Grand potential of free fermions on the triangular lattice at T = 1

The infinite triangular lattice has a site at each integer (r₁,r₂). Bonds join sites that differ by (1,0), (0,1) or (1,−1). Spinless fermions hop with the one-particle matrix h, whose elements are −1 on every bond, with site energies 1 measured from the chemical potential. With Boltzmann's constant 1, bound W = 1/2 − T ln 2 − Ω, where Ω is the grand potential per site.

Bounds are rounded outwards (lower ones down, upper ones up), and the gaps between them come from the printed numbers.

Over h's eigenvalues ε, Ω = ⟨ε⟩/2 − T⟨ln 2cosh(ε/2T)⟩. So W is the mean of g(x) = ln cosh((1/2)√x) over the spectrum of x = h². As a sum of T ln(1 + x/ν²) over Matsubara frequencies ν, g has derivatives of alternating sign. The largest absolute row sum of h is 7, so x ≤ 49.

Summing the squares in a row of hᵏ gives the diagonal of h²ᵏ.
h²: 7×1² = 7; h⁴: 7² + 6×2² + 6×1² = 79; h⁶: 6×12² + 7² + 18×3² + 6×1² = 1081; h⁸: 79² + 6×36² + 6×16² + 12×8² + 6×6² + 24×4² + 6×1² = 16927.

For k = 0, 1, …, the moments mₖ = ⟨xᵏ⟩ begin 1, 7, 79, 1081, 16927, 294217, 5541889, 110865223. The means of (49 − x)xᵏ begin 42, 264, 2790, 36042, 535206, 8874744.

A Gauss, Radau or Lobatto rule replaces the spectrum by a few weighted nodes with the same moments up to order K, fixing none, one or both ends of x's range as nodes. The others are the roots of a polynomial that is orthogonal under the weight which vanishes at those ends. The rule integrates a Hermite interpolant of g, whose remainder has one sign, so rules with a node at 0 give lower bounds and the others upper bounds.
K = 1: Lobatto gives (6/7) g(0) + (1/7) g(49), so W ≥ 0.401.
   Gauss gives g(7), so W ≤ 0.699.
K = 2: Radau gives (30/79) g(0) + (49/79) g(79/7), so W ≥ 0.633.
   Radau gives (294/299) g(44/7) + (5/299) g(49) ≈ 0.6281 + 0.0470, so W ≤ 0.676.
K = 3: Lobatto gives 0.3473 g(0) + 0.6500 g(465/44) + 0.002667 g(49) ≈ 0 + 0.63069 + 0.00749, so W ≥ 0.6381.
   Gauss, from the roots of 5x² − 88x + 221, gives 0.6561 g((44 − √831)/5) + 0.3439 g((44 + √831)/5) ≈ 0.22259 + 0.42535, so W ≤ 0.6480.
K = 4: Radau, from the roots of 221x² − 5515x + 28112, gives 0.2478 g(0) + 0.59960 g(7.1406) + 0.15260 g(17.814) ≈ 0 + 0.42558 + 0.21849, so W ≥ 0.6440.
   Radau, from the roots of 1319x² − 21589x + 48083, gives 0.6089 g(2.659) + 0.3906 g(13.71) + 0.0005382 g(49) ≈ 0.1833 + 0.4619 + 0.0015, so W ≤ 0.6467.
K = 5: Lobatto, from the roots of 48083x² − 1131589x + 5394416, gives 0.2345 g(0) + 0.5789695 g(6.641268) + 0.1864498 g(16.89281) + 0.0001071 g(49) ≈ 0 + 0.387118 + 0.256959 + 0.000301, so W ≥ 0.64437.
   Gauss, from the roots of 387x³ − 12245x² + 94768x − 114368, gives 0.431612 g(1.47474) + 0.49639 g(9.8766) + 0.0720000 g(20.2895) ≈ 0.075108 + 0.456910 + 0.113043, so W ≤ 0.64507.

Gaps are relative to the last row's midpoint, W ≈ 0.645, and K = 9 is skipped.
K | W ≥ | W ≤ | gap/W
6 | 0.64480 | 0.64499 | 0.029%
7 | 0.644825 | 0.644873 | 0.0074%
8 | 0.644855 | 0.644868 | 0.0020%
10 | 0.64485850 | 0.64485950 | 0.00016%
11 | 0.64485861 | 0.64485890 | 4.5×10⁻⁵%
These rules and 20 exact moments took 0.06 s. The high-temperature series begins 7/8 − 79/192 + 1081/2880 − 287759/645120 ≈ 0.3928. At K = 8, knowing only x ≤ 98 gives W ≤ 0.644870, and having no ceiling W ≤ 0.644873, which multiply the gap by 1.2 and 1.4.

The derivatives of ½√x tanh(√x/2T) and of √x alternate too. At K = 11, the first gives the energy −0.5147796 ≤ ⟨H − μN⟩ ≤ −0.5147760 per site, hence for the entropy s = (⟨H − μN⟩ − Ω)/T, 0.3232261 ≤ s ≤ 0.3232301. The second gives −0.689 ≤ Ω ≤ −0.670 at T = 0.